A moment bootstrap for the Hubbard model with correlated hopping on the two-leg ladder at n = 3/4

Spin-½ electrons move on an infinite one-dimensional lattice with sites A and B in each cell. Each cell's bonds, with the far end's cell offset in brackets, are of two types:
  α (legs): A–A(1), B–B(1), with t = 1, κ = −0.5
  β (rungs): A–B, with t = 1.5, κ = −0.75
Each site has three bonds.

  H = Σ_bonds [−t T_ij + κ(X_ij + X_ji)] + Σ_sites U d_i,

with T_ij = Σ_σ (c†_iσ c_jσ + h.c.), n_i = n_i↑ + n_i↓, d_i = n_i↑ n_i↓ and X_ij = Σ_σ (c†_iσ c_jσ + h.c.) n_i,−σ. Here U = 4. There are n = 3/4 electrons per site, or 3/2 per cell, and e is the ground-state energy per site. Which families of operators raise the lower bound on e most?

Bounds on e are rounded outwards (lower ones down, upper ones up). Gaps and percentages come from the rounded bounds.

For any operators O_a, the matrix ⟨O_a† O_b⟩ is positive semidefinite. The expectation values (moments) of a ground state averaged over the symmetries of H obey this. So the least energy of all symmetric moments that do, and that have the given density, is a lower bound, which a sum of squares certifies. Sites are named by position, so B1 is site B of cell 1. The equation of motion
  [c↑(A1), H] = −[c↑(A0) + c↑(A2)] − 0.5 n↓(A0) c↑(A0) + 4 n↓(A1) c↑(A1) − 1.5 c↑(B1) − 0.75 n↓(B1) c↑(B1) − 0.5 n↓(A2) c↑(A2) − 0.5 [c†↓(A0) + c†↓(A2)] c↓(A1) c↑(A1) − 0.25 n(A1) [c↑(A0) + c↑(A2)] + 0.5(S(A1)·σ [c(A0) + c(A2)])↑ − 0.75 c†↓(B1) c↓(A1) c↑(A1) − 0.375 n(A1) c↑(B1) + 0.75(S(A1)·σ c(B1))↑
suggests which O to try, with S_i the spin at i and σ the Pauli matrices.

Positive density matrices on single bonds, kept throughout, give e ≥ −3.2583. At that optimum the amplitudes g = ⟨c†_i↑ c_j↑⟩ around a site have Σg² = 3 × 0.3684² ≈ 0.407, above Pauli's limit ⟨n↑⟩(1 − ⟨n↑⟩) = 0.375 × 0.625 ≈ 0.234. Operators are taken from windows: those of radius 0 to 3, counted in bonds, around the sites A0 A1 hold 2, 6, 10 and 14 sites. Taking as O every c_i and c†_i in the largest window gives −2.2795. That optimum has Σg² = 2 × 0.193² + 0.279² ≈ 0.152. The site is empty, spin up, spin down or doubly occupied with probabilities 0.312, 0.313, 0.313 and 0.062, for which Cauchy–Schwarz allows 0.313(√0.312 + √0.062)² ≈ 0.204. Adding b_iσ = (2n_i,−σ − 1)c_iσ gives −1.8755. With windows of radius 0, 1, 2 and 3 this bound is −3.2583, −2.0391, −1.9008 and −1.8755.

Upper bounds come from trial states. Uncorrelated sites, filled at random so as to minimize just the on-site terms, have energy 0. A Hartree–Fock state (local spins up to 0.04, a net spin of 0.04 per site) gives e ≤ −1.6259. Matrix-product states of bond dimension 16, 40 and 100 give e ≤ −1.6775, −1.6901 and −1.6984. A gap is the distance from a lower bound to −1.6984, relative to the energy 1.6984 gained over the uncorrelated sites.

Each round now tries every remaining family and keeps the best. One-site operators fill the window of radius 3, and the others that of radius 2, which has 12 bonds. Here a pair i, j is a bond; l is two bonds from i; ñ_i = n_i − 1. Adjoints and all spin components are included. The 4-site ρ is the density matrix of the sites A0 B0 A1 B1. A ground state also has ⟨[H, O]⟩ = 0, which is tried for number-conserving O of low degree whose equation needs no new moments. Each entry is the rise of the rounded lower bound, in percent of the distance 0.1771 from −1.8755 to the upper bound, and 0 stands for anything under 0.05.
family | new moments at first | round 1 | round 2 | round 3 | round 4 | round 5 | round 6
{n_i, n_i², S_i, c†_i c_j} | 149 | 0.4 | 0 | 0.1 | 0 | 0 | 0
{c_i c_i, c_i c_j} | 57 | 0 | 0 | 0.1 | 1.1 | 0.7 | 0.5
ñ_i c_j | 105 | 28.0 | 12.8 | kept | kept | kept | kept
S_i c_j | 142 | 50.6 | kept | kept | kept | kept | kept
c†_i c_j c_j | 105 | 4.6 | 3.7 | 1.7 | 2.3 | kept | kept
S_i S_j | 40 | 0 | 0 | 0 | 0 | 0 | 0
{c†_i b_j, b†_i b_j} | 336 | 0 | 0 | 0 | 0 | 0 | 0
S_i b_j | 142 | 13.6 | 4.6 | 1.4 | 1.5 | 1.2 | 0.9
ñ_i b_j | 105 | 20.0 | 0.6 | 0.6 | 0.5 | 0.3 | 0.3
c_i c_l | 46 | 0 | 0 | 0 | 0 | 0 | 0
ñ_i c_l | 142 | 5.8 | 2.8 | 1.9 | 1.8 | 1.6 | kept
4-site ρ | 275 | 31.0 | 8.4 | 2.4 | kept | kept | kept
⟨[H, O]⟩ = 0 | 0 | no equations | no equations | no equations | 0 | 0.1 | 0.1
Once 4-site ρ is in, the gain from {c_i c_i, c_i c_j} grows from 0.1% to 1.1%. Most of what 4-site ρ offered in round 1 is also supplied by S_i c_j. Most of what ñ_i b_j offered in round 1 is also supplied by S_i c_j.

In the ladder each row adds to those above it. The last columns are some uncertified means at one optimum. Sums and limits use their unrounded values.
added | moments | largest matrix | seconds for this solve alone | lower bound | gap | d_i | T_ij on α | X_ij on α | T_ij on β | X_ij on β | Σg² | its Cauchy–Schwarz limit
bonds only | 18 | 4 | <0.1 | −3.2583 | 92% | 0.152 | 1.474 | 0.737 | 1.474 | 0.737 | 0.407 | 0.234
c_i | 30 | 14 | <0.1 | −2.2795 | 34% | 0.062 | 0.771 | 0.503 | 1.115 | 0.557 | 0.152 | 0.204
b_i | 54 | 28 | <0.1 | −1.8755 | 10% | 0.088 | 0.677 | 0.294 | 1.098 | 0.575 | 0.133 | 0.221
S_i c_j | 196 | 52 | 0.3 | −1.7858 | 5.1% | 0.084 | 0.707 | 0.248 | 1.140 | 0.414 | 0.144 | 0.219
ñ_i c_j | 357 | 76 | 0.5 | −1.7632 | 3.8% | 0.089 | 0.709 | 0.245 | 1.142 | 0.412 | 0.144 | 0.222
4-site ρ | 595 | 76 | 1 | −1.7590 | 3.6% | 0.090 | 0.710 | 0.246 | 1.143 | 0.410 | 0.145 | 0.222
c†_i c_j c_j | 789 | 100 | 2 | −1.7550 | 3.3% | 0.091 | 0.695 | 0.248 | 1.158 | 0.408 | 0.144 | 0.223
ñ_i c_l | 1127 | 128 | 4 | −1.7521 | 3.2% | 0.092 | 0.703 | 0.251 | 1.145 | 0.409 | 0.144 | 0.223
S_i b_j | 1524 | 152 | 7 | −1.7505 | 3.1% | 0.093 | 0.702 | 0.252 | 1.147 | 0.410 | 0.144 | 0.224
A spin with three neighbours has Σ_j S_i·S_j ≥ −1.25. In the row 'b_i', a site holds a spin with probability 0.574, which allows −0.718, yet the sum is −0.861. The later rows respect this to 0.01.

From the bound −1.7505 after round 6, leaving out c_i costs 0.1508; b_i costs 0.0399; S_i c_j costs 0.0268; ñ_i c_j costs 0.0066; 4-site ρ costs 0.0052; c†_i c_j c_j costs 0.0027; ñ_i c_l costs 0.0024; S_i b_j costs 0.0016.

The gap 0.0521 of the best bound splits among the terms of H by the difference of their uncertified means:
term | coefficient per site | mean in the bound | in the best trial state | part of the gap
d_i | 4 | 0.0928 | 0.0964 | 0.0144
T_ij on α bonds | −1 | 0.7024 | 0.5861 | 0.1163
X_ij on α bonds | −1 | 0.2517 | 0.2076 | 0.0441
T_ij on β bonds | −0.75 | 1.1470 | 1.2632 | −0.0872
X_ij on β bonds | −0.75 | 0.4098 | 0.4573 | −0.0356
These approximate parts add up to 0.0520.

Result: −1.7505 ≤ e ≤ −1.6984, a gap of 3.1%. The best mean-field energy found, −1.6259, is too high by 0.0725 to 0.1246.